Keeping one direction of a positive remainder for a linear rotor in an axial field

(a) A linear rotor has H = L² + V with V = cos θ, in units of its rotational constant. E₀ is its lowest energy. Compare V with a solvable potential, then improve that bound by the Cauchy–Schwarz inequality.
(b) As in (a), with V = 2 cos θ.

Bounds are rounded outwards (lower ones down, upper ones up). Percentages come from the rounded numbers as printed.

(a) The ground state has no node, so work among functions of θ alone. Here ∇²ψ = ψ″ + ψ′ cot θ, with weight sin θ. With c = cos θ ∈ [−1, 1], V = c.

Without V, H₀ has the levels n(n + 1), with φ = 1 at energy e₀ = 0 and a gap Δ = 2 above it. The remainder P = V + 1 is nonnegative,
  V + 1 = c + 1 ≥ 0
and dropping it gives E₀ ≥ −1.

Keep instead P ≥ |Pφ⟩⟨Pφ|/⟨P⟩ and H₀ ≥ e₀ + Δ(1 − |φ⟩⟨φ|). Their sum exceeds e₀ by at least the lower eigenvalue δ of a 2 × 2 matrix on the span of φ and Pφ, with trace Δ + ⟨P²⟩/⟨P⟩ and determinant Δ⟨P⟩. Averaging over the normalized measure, ⟨cⁿ⁺²⟩/⟨cⁿ⟩ = (n + 1)/(n + 3) and odd moments vanish, so ⟨c²⟩ = 1/3. Then
  ⟨P⟩ = ⟨c + 1⟩ = 1
  ⟨P²⟩ = ⟨c² + 2c + 1⟩ = 1/3 + 1 = 4/3
  trace = 2 + (4/3) = 10/3 and determinant = 2
so E₀ ≥ −1 + δ = −1 + 5/3 − √((5/3)² − 2) = 2/3 − √7/3 > −0.216. From above, φ itself gives E₀ ≤ −1 + 1 = 0.

Take ψ = 1 − 2c/3 + c²/3, so that ψ′ = (2/3 − 2c/3) sin θ. With ⟨c⁴⟩ = 1/5 as well,
  norm = ⟨c⁴/9 − 4c³/9 + 10c²/9 − 4c/3 + 1⟩ = 1/45 + 10/27 + 1 = 188/135
  kinetic = ⟨−4c⁴/9 + 8c³/9 − 8c/9 + 4/9⟩ = −4/45 + 4/9 = 16/45
  potential = ⟨c⁵/9 − 4c⁴/9 + 10c³/9 − 4c²/3 + c⟩ = −4/45 − 4/9 = −8/15
and E₀ ≤ (16/45 − 8/15)/(188/135) = −6/47 < −0.127.

So −0.216 ≤ E₀ ≤ −0.127, a gap of 11% of the zero-point energy (0.842). Numerically (uncertified) E₀ ≈ −0.1577. On the same scale the lower bounds −1.000 and −0.216 miss it by 100% and 6.9%, and the upper bounds 0.000 and −0.127 by 19% and 3.6%. The projection recovers 93% of what dropping P lost.

(b) With c = cos θ ∈ [−1, 1], V = 2c.

Without V, H₀ has the levels n(n + 1), with φ = 1 at energy e₀ = 0 and a gap Δ = 2 above it. The remainder P = V + 2 is nonnegative,
  V + 2 = 2c + 2 = 2(c + 1) ≥ 0
and dropping it gives E₀ ≥ −2.

Averaging over the normalized measure, ⟨cⁿ⁺²⟩/⟨cⁿ⟩ = (n + 1)/(n + 3) and odd moments vanish, so ⟨c²⟩ = 1/3. Then
  ⟨P⟩ = ⟨2c + 2⟩ = 2
  ⟨P²⟩ = ⟨4c² + 8c + 4⟩ = 4/3 + 4 = 16/3
  trace = 2 + (16/3)/2 = 14/3 and determinant = 4
so E₀ ≥ −2 + δ = −2 + 7/3 − √((7/3)² − 4) = 1/3 − √13/3 > −0.869. From above, φ itself gives E₀ ≤ −2 + 2 = 0.

Take ψ = 1 − c + c²/2, so that ψ′ = (1 − c) sin θ. With ⟨c⁴⟩ = 1/5 as well,
  norm = ⟨c⁴/4 − c³ + 2c² − 2c + 1⟩ = 1/20 + 2/3 + 1 = 103/60
  kinetic = ⟨−c⁴ + 2c³ − 2c + 1⟩ = −1/5 + 1 = 4/5
  potential = ⟨c⁵/2 − 2c⁴ + 4c³ − 4c² + 2c⟩ = −2/5 − 4/3 = −26/15
and E₀ ≤ (4/5 − 26/15)/(103/60) = −56/103 < −0.543.

So −0.869 ≤ E₀ ≤ −0.543, a gap of 23% of the zero-point energy (1.44). Numerically (uncertified) E₀ ≈ −0.5573. On the same scale the lower bounds −2.000 and −0.869 miss it by 100% and 22%, and the upper bounds 0.000 and −0.543 by 39% and 0.99%. The projection recovers 78% of what dropping P lost. Temple's inequality can't use this φ and this gap, because ⟨P⟩ ≥ Δ.